Building the Kantorovich potential of four electrons on 7 sites of a face-centred cubic lattice

A finite lattice model has four electrons, at most one per site. With coordinates in units of 1/√2, the sites are A (1,0,0), B (2,0,1), C (1,1,1), D (3,0,2), E (0,1,2), F (2,0,3), G (1,1,3). The softened Coulomb pair energy 200/√(r² + 1) is rounded to w = 141, 115, 100, 89, 82 at squared distances r² = 1, 2, 3, 4, 5. The mean occupations are ρ = A 0.5, B 0.6, C 0.3, D 0.8, E 0.4, F 0.9, G 0.5. A plan is a mixture of configurations (lists of occupied sites) with these means, and V is the least mean repulsion of any plan. No quantum state with these occupations has less.

The pair energies are
    B   C   D   E   F   G
A 141 141  89 100  82  82
B     141 141 100 115 100
C         100 141 100 115
D              82 141 100
E                 100 141
F                     141

Given any potential u on the sites, call a configuration's repulsion minus its sum of u its net energy. If c is the lowest of the 35 net energies, averaging gives V ≥ c + Σ u_i ρ_i. Start from the potential of ρ less the one unit of charge nearest the site (its own first), rounded: u = A 282, B 363, C 340, D 341, E 294, F 349, G 328. The lowest is BCDG, with c = 697 − 363 − 340 − 341 − 328 = −675, so V ≥ −675 + 1329.3 = 654.3.

If every lowest configuration has at most k electrons in a set S, but ρ(S) > k, raising u on S by δ gains δ(ρ(S) − k), until a fuller configuration ties. Each step scans many sets for an S with a large gain. It lists the configurations that are lowest, then one that ties with them soonest and its present net energy.
1. S = BF has ρ = 1.5 but gets 1 from BCDG. BCFG has 2 there, at 712 − 363 − 340 − 349 − 328 = −668, so δ = 7. Now u = (282, 370, 340, 341, 294, 356, 328), c = −682, V ≥ 657.8.
2. S = ADFG has ρ = 2.7 but gets 2 from BCDG, BCFG, BDEF. ADEF has 3 there, at 594 − 282 − 341 − 294 − 356 = −679, so δ = 3. Now u = (285, 370, 340, 344, 294, 359, 331), c = −688, V ≥ 659.9.
3. S = ABCDF has ρ = 3.1 but gets 3 from ADEF, BCDG, BCFG, BDEF. ACDF has 4 there, at 653 − 285 − 340 − 344 − 359 = −675, so δ = 13. Now u = (298, 383, 353, 357, 294, 372, 331), c = −727, V ≥ 661.2.
4. S = ABDFG has ρ = 3.3 but gets 3 from ACDF, ADEF, BCDF, BCDG, BCFG, BDEF. ABFG has 4 there, at 661 − 298 − 383 − 372 − 331 = −723, so δ = 4. Now u = (302, 387, 353, 361, 294, 376, 335), c = −739, V ≥ 662.4.

The lowest configurations can now be mixed into ρ, and such a plan attains the bound:
probability | configuration | repulsion | sum of u
0.2 | ADEF | 89 + 100 + 82 + 82 + 141 + 100 = 594 | 1333
0.2 | ADFG | 89 + 82 + 82 + 141 + 100 + 141 = 635 | 1374
0.2 | BDEF | 141 + 100 + 115 + 82 + 141 + 100 = 679 | 1418
0.1 | ABFG | 141 + 82 + 82 + 115 + 100 + 141 = 661 | 1400
0.1 | BCDF | 141 + 141 + 115 + 100 + 100 + 141 = 738 | 1477
0.1 | BCDG | 141 + 141 + 100 + 100 + 115 + 100 = 697 | 1436
0.1 | BCFG | 141 + 115 + 100 + 100 + 115 + 141 = 712 | 1451
Hence V = 0.2·594 + 0.2·635 + 0.2·679 + 0.1·661 + 0.1·738 + 0.1·697 + 0.1·712 = 662.4, which is 103.79 below the mean field, Σ_{i<j} w_ij ρ_i ρ_j = 766.19. Relative to that 103.79, the gap was 7.8% initially, 4.4% after step 1, 2.4% after step 2 and 1.2% after step 3.